Weighted clusters for the spin-1/2 Heisenberg model on the centred pyrochlore lattice, J = (1, 0.2)

Spins 1/2 sit on the infinite centred pyrochlore lattice (an extra site inside every tetrahedron). Its 3D cell has six sites (A1 to A4, B1, B2), and A2(0,1,0) is A2 shifted by (0,1,0) cells. Each cell's 20 bonds form two symmetry classes:
class 1, J₁ = 1: A1–A2, A1–A2(0,1,0), A1–A3, A1–A3(1,0,0), A1–A4, A1–A4(0,0,−1), A2–A3, A2–A3(1,−1,0), A2–A4, A2–A4(0,−1,−1), A3–A4, A3–A4(−1,0,−1) (making a connected net)
class 2, J₂ = 0.2: A1–B1, A1–B2, A2–B1(0,−1,0), A2–B2, A3–B1(−1,0,0), A3–B2, A4–B1(0,0,1), A4–B2 (spokes, making a connected net)
H = Σ J Sᵢ·Sⱼ counts each bond once, with ħ = 1. Bound the ground-state energy per site, e.

Bounds are rounded outwards (lower ones down, upper ones up), and a tiny safety margin can shift even round values. Gaps and percentages come from the printed numbers.

Let c₁, c₂ be the means of ⟨S·S⟩ over each class. Then e = 2c₁ + (4/15)c₂. Adding angular momenta shows 3c₁ ≥ −3/4 on a triangle (A1, A2, A4) and 6c₁ + 4c₂ ≥ −3/2 on a 5-site simplex (A1, A2, A3, A4, B2). Multiplying by 8/15 and 1/15 and summing gives e ≥ −0.5000.

Any state bounds e from above. These repeat a unit along the given cell vectors, perhaps with commuting or disjoint gates on top, so that interval arithmetic can evaluate them on the infinite lattice.
optimized unit | repeated by | e ≤
six unentangled spins | (1,0,0) (0,1,0) (0,0,1) | −0.1683
six spins with 20 commuting gates exp(−iθSᶻSᶻ), one a bond, in local axes | (1,0,0) (0,1,0) (0,0,1) | −0.2907
one 12-site cluster | (1,0,0) (0,1,2) (0,1,0) | −0.2686
one 12-site cluster joined by two 4-site gates | (1,0,0) (1,−1,1) (0,1,1) | −0.3106

For Anderson's cluster bound, spread one cell's total couplings, 12 for c₁ and 1.6 for c₂, over the matching terms in a cluster, to make an operator W. Averaged over its symmetry copies, ⟨W⟩ = 6e in the ground state, so e ≥ λ/6 for its lowest eigenvalue λ. The weights can be tuned, and other terms added with weights that cancel over equivalent places, since neither changes that average. These are six of 49 clusters tried with tuned weights, each the best trade-off of bound and simplicity in its size range, except III, picked as a weaker contrast:
I, B1 with its four neighbours: B1, A1, A2(0,1,0), A3(1,0,0), A4(0,0,−1)
II, B1 with its four neighbours and three further sites: B1, A1, A2(0,1,0), A3(1,0,0), A4(0,0,−1), A2, A3, A4
III, a class-1 tetrahedron with four of its 17 neighbours: A1, A2, A3, A4, B1, B1(−1,0,0), B1(0,−1,0), B1(0,0,1)
IV, A1 with its eight neighbours: A1, B1, B2, A2, A3, A4, A2(0,1,0), A3(1,0,0), A4(0,0,−1)
V, a triangle with its ten neighbours: A1, A2, B2, A3, A4, B1, B1(0,−1,0), A1(0,−1,0), A2(0,1,0), A3(1,0,0), A4(0,0,−1), A3(1,−1,0), A4(0,−1,−1)
VI, a triangle with its ten neighbours and two further sites: A1, A2, B2, A3, A4, B1, B1(0,−1,0), A1(0,−1,0), A2(0,1,0), A3(1,0,1), A4(−1,0,−1), A3(1,0,0), A4(0,0,−1), A3(1,−1,0), A4(0,−1,−1)

The table has certified lower bounds on e, with the number of free weights in brackets. The gap is from a row's best bound to the best trial state's energy, relative to that energy's magnitude, 0.3106.
cluster | sites | bonds by class | equal weights | tuned weights | added pair terms | added four-site terms | gap | seconds
I | 5 | 6+4 | −0.5001 | none free | none free | none free | 61% | <0.1
II | 8 | 12+4 | −0.4394 | −0.3838 (4) | none free | −0.3809 (14) | 23% | 0.3
III | 8 | 6+4 | −0.5341 | none free | none free | none free | 72% | 0.1
IV | 9 | 12+8 | −0.4295 | −0.3818 (2) | none free | −0.3786 (4) | 22% | 0.2
V | 13 | 18+12 | −0.4310 | −0.3793 (10) | −0.3791 (16) | not run | 22% | 2
VI | 15 | 20+12 | −0.4928 | −0.3793 (11) | −0.3791 (25) | not run | 22% | 37
On IV, tuned weights close 40% of the gap from −0.4295, added pair terms none and added four-site terms 2.7%. The 5 sites of I beat the 8 of III by 0.034.

Number the sites of V from 1 to 13. Each row's terms share its weight evenly.
for | terms | equal weight | mean in a ground state of that W | tuned weight
c₁ | 1–2 | 2/3 | −0.254 | 1.477
c₁ | 1–4, 1–5, 2–4, 2–5 | 8/3 | 0.000 | 4.067
c₁ | 1–9, 2–8 | 4/3 | −0.225 | 1.453
c₁ | 1–10, 1–11, 2–12, 2–13 | 8/3 | −0.225 | 2.907
c₁ | 4–5 | 2/3 | −0.750 | 0.547
c₁ | 8–12, 8–13, 9–10, 9–11 | 8/3 | −0.250 | 1.032
c₁ | 10–11, 12–13 | 4/3 | −0.250 | 0.517
c₂ | 1–3, 2–3 | 4/15 | −0.041 | 0.638
c₂ | 1–6, 2–7 | 4/15 | 0.018 | 0.241
c₂ | 3–4, 3–5 | 4/15 | 0.000 | 0.374
c₂ | 6–9, 7–8 | 4/15 | −0.014 | 0.116
c₂ | 6–10, 6–11, 7–12, 7–13 | 8/15 | −0.014 | 0.231
Equal weights let c₁ be −0.750 on 4–5 but 0.000 on the equivalent 1–4. Tuning gives these two terms the weights 0.55 and 1.0, and both means become −0.186 in a mixture of the tuned W's lowest states. For total Sᶻ = 1/2, 3/2, 5/2, 7/2, 9/2, W's lowest levels are −2.2762, −2.2757, −2.2757, −2.2220, −2.1610, and no other sector goes below the least of them. With these rounded weights, interval Cholesky factorization proves W ≥ −2.2762, so e ≥ −0.3794. The table's −0.3793 comes from a separate certificate, with the weights tuned to seven decimals.

That optimum still tells apart operators that the lattice makes equivalent. Added terms equalize the set below, the best of up to four tried, using three of the six further free weights.
added terms | mean beforehand | weight
S·S on 1–7, 2–6 | −0.004 | −0.0385
S·S on 3–8, 3–9 | 0.021 | 0.0208
S·S on 3–10, 3–11, 3–12, 3–13 | 0.020 | 0.0415
S·S on 4–6, 4–7, 5–6, 5–7 | 0.023 | −0.0238
The twelve earlier weights are now 1.4811, 4.0679, 1.4581, 2.9161, 0.5429, 1.0226, 0.5113, 0.6781, 0.2181, 0.3766, 0.1091, 0.2181. With this rounding, W ≥ −2.2749, so e ≥ −0.3792, a gain of 0.0002. The table's −0.3791 comes from a separate certificate, with all 16 free weights tuned to seven decimals.

The best lower bound is the table's entry for IV with added four-site terms, whose certificate isn't printed. So −0.3786 ≤ e ≤ −0.3106, which is 0.1423 to 0.2103 below the unentangled state's −0.1683.
uncertified mean | optimum of cluster IV | best trial state | difference × coefficient in e
c₁ | −0.1860 | −0.1529 | 0.0662
c₂ | −0.0248 | −0.0183 | 0.0017
The last column adds up to 0.0679, which differs from cluster IV's gap of 0.0680 owing to rounding.

Retuning cluster V, without added terms, at other values of J₂ gives these bounds, beside its uncertified means:
J₂ | e ≥ | c₁ | c₂
−0.4 | −0.3852 | −0.18 | 0.03
−0.2 | −0.3783 | −0.19 | 0.02
0.4 | −0.3900 | −0.18 | −0.05
0.6 | −0.4074 | −0.17 | −0.08
1 | −0.4784 | −0.11 | −0.19
Used as a trial state at another J₂, the original ground state has energy e + ((4/3)c₂)(J₂ − 0.2), which can't be below that row's bound. Since e ≤ −0.3106, J₂ = 1 gives c₂ ≥ (−0.4784 + 0.3106)/(16/15) ≥ −0.158 and J₂ = −0.4 gives c₂ ≤ (−0.3852 + 0.3106)/(−0.8) ≤ 0.094.